Certifying the spin gap of an acyclic C₉H₁₁ anion in the Hubbard model

The neutral parent is C₉H₁₁, with the SMILES [CH2]C(C=C)=C(C=C)C=C. Its nine carbons, numbered in that order, have one π orbital each, and the eight bonds are 1–2–3–4, 5–6–7, 8–9, 2–5 and 5–8. The Hamiltonian is H = −t Σ hᵢⱼ + U Σ nᵢ↑nᵢ↓, where hᵢⱼ = Σσ (c†ᵢσ cⱼσ + h.c.) hops along a bond. Here t = 1 and U = 2, so energies are in units of t.

For 10 π electrons in this finite lattice model, E(S) is the lowest energy with total spin S. Which spin lies lowest, and by how much?

Bounds are rounded outwards (lower ones down, upper ones up). Gaps and percentages come from the rounded numbers.

The Hückel levels are ±2.136, ±1.414, ±1, ±0.662 and 0, so 10 free electrons close a shell below a gap of 0.662. Atom by atom, the frontier orbitals are (0.50, 0, 0, 0, −0.50, 0, 0.50, 0, 0.50) at 0 and (0.50, −0.33, −0.39, 0.60, 0.11, 0.13, −0.20, 0.13, −0.20) at 0.662. The table has the first four of the five possible spins.

S | multiplets | free electrons | E(S) ≤ (Lanczos vector)
0 | 5,292 | −10.42 | −5.549
1 | 7,560 | −9.76 | −5.108
2 | 2,700 | −8.10 | −4.001
3 | 315 | −5.69 | −2.527

The trial states suggest Δ = E(1) − E(0) ≈ 0.441, but a positive lower bound on Δ needs a lower bound on E(1) above −5.549. We minimize ⟨H⟩ over moments for which ⟨A†B⟩ is a positive semidefinite matrix, and verify the dual solution in interval arithmetic. The sector enters as ⟨A†Z⟩ = 0 for Z = Σnᵢ − 10 and the total Sᶻ − S and S⁺, which annihilate a multiplet's top state. Moments are averaged over the symmetry (6↔8, 7↔9). Rung 0 draws A and B from 1, cᵢσ, nᵢ, nᵢ↑nᵢ↓, cᵢ↑cᵢ↓ and the spins Sᵢ, and each later rung adds a family, all together with adjoints, spin-rotated images and i ↔ j.

rung | added | moments | seconds | E(0) ≥ | E(1) ≥ | Δ ≥ | Δ ≤
0 | – | 180 and 327 | 0.3 | −8.425 | −7.763 | −2.214 | 3.317
1 | nᵢ↓cᵢ↑ on the 9 atoms | 250 and 467 | 0.4 | −5.943 | −5.573 | −0.024 | 0.835
2 | Sᶻᵢcⱼ↑ + S⁻ᵢcⱼ↓ on the 8 bonds | 450 and 886 | 0.9 | −5.699 | −5.278 | 0.271 | 0.591
3 | Sᶻᵢcₖ↑ + S⁻ᵢcₖ↓ on the 9 pairs i, k two bonds apart | 782 and 1648 | 4.4 | −5.638 | −5.230 | 0.319 | 0.530
4 | c†ᵢσ cⱼσ′ and cᵢσ cⱼσ′ on the 8 bonds | 960 and 2115 | 8.0 | −5.631 | −5.219 | 0.330 | 0.523
5 | c†ⱼ↓cᵢ↑cᵢ↓ on the 8 bonds | 1300 and 2837 | 17 | −5.605 | −5.172 | 0.377 | 0.497
6 | nᵢcⱼ↑ on the 8 bonds | 1750 and 3741 | 32 | −5.582 | −5.151 | 0.398 | 0.474

Rung 2 is the first to prove Δ > 0, and the last bracket is 17% as wide as the expected gap. For the other spins, rung 1 without the condition on S⁺ gives E(S) ≥ −4.502 for all S ≥ 2. So the ground state is a singlet, and these bounds put every other spin at least 0.398 higher. The differences of each rung's two lower bounds, 0.370, 0.421, 0.408, 0.412, 0.433 and 0.431 from rung 1 on, are only estimates. At rung 4, a rotation-invariant mixture with only ⟨S²⟩ ≥ 2 has 960 moments and gives E(1) ≥ −5.617, a loss of 0.398. Keeping Sᶻ = 1 but dropping the condition on S⁺ gives −5.219, with no loss at these digits.

Some uncertified moments at rung 6, beside the symmetry-averaged trial states', are:

moment | S = 0, optimum | S = 0, trial | S = 1, optimum | S = 1, trial
⟨Sᶻ₁⟩ | 0.000 | 0.000 | 0.331 | 0.345
⟨Sᶻ₂⟩ | 0.000 | 0.000 | 0.043 | 0.042
⟨Sᶻ₃⟩ | 0.000 | 0.000 | 0.023 | 0.015
⟨Sᶻ₄⟩ | 0.000 | 0.000 | 0.202 | 0.206
⟨Sᶻ₅⟩ | 0.000 | 0.000 | 0.120 | 0.137
⟨Sᶻ₆⟩ | 0.000 | 0.000 | −0.021 | −0.038
⟨Sᶻ₇⟩ | 0.000 | 0.000 | 0.162 | 0.166
⟨h₁₂⟩ | 1.362 | 1.396 | 0.962 | 0.945
⟨h₂₃⟩ | 0.811 | 0.771 | 1.069 | 1.069
⟨h₂₅⟩ | 0.914 | 0.907 | 0.901 | 0.902
⟨h₃₄⟩ | 1.625 | 1.656 | 1.311 | 1.329
⟨h₅₆⟩ | 0.976 | 0.965 | 0.988 | 0.968
⟨h₆₇⟩ | 1.524 | 1.540 | 1.445 | 1.485
electrons per orbital at −0.662 | 1.893 | 1.891 | 1.875 | 1.913
electrons per orbital at 0.000 | 1.849 | 1.907 | 1.079 | 1.036
electrons per orbital at 0.662 | 0.195 | 0.146 | 0.965 | 1.005
electrons per orbital at 1.000 | 0.104 | 0.100 | 0.138 | 0.104

For other values of U the first rungs give these lower bounds on Δ.

U | E(0) ≤ | E(1) ≤ | difference | rung 1 | rung 2 | rung 3 | rung 4
1 | −7.806 | −7.277 | 0.529 | 0.360 | 0.475 | 0.492 | 0.496
4 | −1.873 | −1.546 | 0.327 | −0.580 | −0.044 | 0.039 | 0.068
8 | 3.696 | 3.899 | 0.203 | −1.072 | −0.309 | −0.200 | −0.163
16 | 12.728 | 12.838 | 0.110 | −1.335 | −0.447 | −0.324 | −0.299